First hole band in a continuum model of twisted bilayer MoS₂ at 3.7°

Take a moiré period of 4.9 nm and a mass of 0.55 mₑ, rounded so that a wave p = (h, j), in reciprocal vectors 60° apart, costs 152|p|² = 152(h² + hj + j²) meV. Summing over g = (1, 0), (−1, 1), (0, −1), and with illustrative couplings, one valley's holes see −22 Σ cos(g·r + 145°) in layer 1 and −22 Σ cos(g·r − 145°) in layer 2. Tunnelling out of layer 2 multiplies by −24 Σ exp(iq·r), over q = (−1/3, −1/3), (2/3, −1/3), (−1/3, 2/3). Bloch vector k has p = k + G + K in layer 1 and k + G − K in layer 2, with K = (1/3, 1/3). G is any reciprocal vector. With bands E₁(k) ≤ E₂(k) ≤ …, bound the first one's width W and the gap Δ = min E₂ − max E₁, and test whether the band is topological.

Bounds not marked as approximate are rounded outwards (lower ones down, upper ones up), scaled squared distances up and margins down. Percentages and bounds on W and Δ come from the printed numbers.

The potential is at least −59.9 and the tunnelling at most 72 in norm, so H ≥ 152|p|² − 131.9. Using that on the waves beyond a cutoff, in the Schur complement, gives a lower matrix to set against Ritz's. At Γ and ±K, combine each wave with its turns by 120°, which takes (1, 0) to (−1, 1), and by 240°, weighted by 1, ωᵐ and ω²ᵐ, with ω = exp(2πi/3). H conserves this rotation index m, and the waves with |p|² ≤ 1/3 give these small matrices:

k | m | layer: diagonal entry | size of coupling | lowest level ≤ | with more waves
Γ | 0 | 1: 152/3 − 22 cos 145° ≈ 68.69; 2: 152/3 − 22 cos 145° ≈ 68.69 | 48 | 20.7 | [19.8, 19.9]
Γ | 1 | 1: 152/3 − 22 cos 265° ≈ 52.58; 2: 152/3 − 22 cos 265° ≈ 52.58 | 24 | 28.6 | [24.1, 24.2]
Γ | 2 | 1: 152/3 − 22 cos 25° ≈ 30.73; 2: 152/3 − 22 cos 25° ≈ 30.73 | 24 | 6.8 | [6.0, 6.1]
K | 0 | 1: 152/3 − 22 cos 145° ≈ 68.69; 2: 0 | 24√3 | −19.5 | [−21.6, −21.5]
K | 1 | 1: 152/3 − 22 cos 25° ≈ 30.73 | – | 30.8 | [20.5, 20.6]
K | 2 | 1: 152/3 − 22 cos 265° ≈ 52.58 | – | 52.6 | [41.2, 41.3]

Inversion with the layers swapped gives −K the levels of K, with the same m. In the whole zone |k| ≤ 1/√3, and one lower matrix serves for all levels below 22 if the omitted waves lie higher:

waves | omitted waves at least | upper − lower for E₁ and E₂ at the corners
24 | 152(√(13/3) − 1/√3)² − 131.9 ≈ 212 | up to about 0.29
42 | 152(√(19/3) − 1/√3)² − 131.9 ≈ 440 | up to about 0.0080

The symmetry k → −k, the rotations and a mirror with complex conjugation leave 1/12 of the zone, a triangle with corners Γ = (0, 0), M = (1/2, 0) and K = (1/3, 1/3). Cut it into cells, and let μ ≤ E₁ be the lower matrix's least eigenvalue. For any point c, μ − 152|k − c|² is concave in k, so its least value at the corners bounds the whole cell. With rounded entries, four triangles give E₁ ≥ −22.2:

corners | μ there | c | 152 × squared distance to c | least difference
Γ, M, (1/6, 1/6) | 6.0, −17.8, −12.5 | (0.4, 0.01) | 25.0, 1.4, 6.5 | −19.2
(1/6, 1/6), (1/3, 1/12), K | −12.5, −16.4, −21.6 | (0.33, 0.28) | 8.9, 5.8, 0.5 | −22.2
(1/3, 1/12), (5/12, 1/6), K | −16.4, −19.9, −21.6 | (0.33, 0.28) | 5.8, 1.7, 0.5 | −22.2
(1/3, 1/12), M, (5/12, 1/6) | −16.4, −17.8, −19.9 | (0.43, 0.14) | 2.8, 2.3, 0.1 | −20.1

From above, freeze each cell's lowest state at its centre. Its energy is convex in k, so the corners prove E₁ ≤ 12.0:

corners | frozen state's energy there
Γ, (1/4, 0), (1/12, 1/12) | 12.0, −7.0, −0.7
(1/12, 1/12), (1/4, 0), (1/6, 1/6) | −0.9, −7.4, −11.4
(1/6, 1/6), M, K | −11.2, −13.3, −19.5
(1/4, 0), M, (1/6, 1/6) | −8.5, −16.3, −9.5

E₂ is bounded from below like E₁, after adding to the lower matrix a large multiple of the projector on the centre's lowest state, which has rank one. Conversely, E₁ ≤ −21.557 at K, E₁ ≥ 6.024 at Γ and E₂ ≤ 8.176 at M, so Δ ≤ 2.152 and W ≥ 27.581. The slack is the distance to that, as a share of it. Now bisect the worst cell repeatedly, each half keeping its parent's bound if that is better. Here the corner values and distances aren't rounded.

triangles, at most | min E₁ ≥ | max E₁ ≤ | min E₂ ≥ | W ≤ | slack | time
4 | −22.1 | 12.0 | 5.2 | 34.1 | 24% | 0.1 s
16 | −21.564 | 6.028 | 8.110 | 27.592 | 0.040% | 0.4 s
64 | −21.564 | 6.028 | 8.172 | 27.592 | 0.040% | 1.1 s

So 27.581 ≤ W ≤ 27.592 and 2.144 ≤ Δ ≤ 2.152 meV. The band is isolated, with Δ/W ≥ 0.077, and has m = 2, 0 and 0 at Γ, K and −K. Up to sign, their sum is the Chern number modulo 3, so it isn't zero.

As the tunnelling varies from its 24 meV, these are the lowest state's m and the least margin by which it lies below the next:

tunnelling | Γ | K | −K
2 | 2, by 3.0 | 0, by 32 | 0, by 32
5 | 2, by 7.6 | 0, by 33 | 0, by 33
12 | 2, by 18 | 0, by 35 | 0, by 35
30 | 2, by 7.6 | 0, by 46 | 0, by 46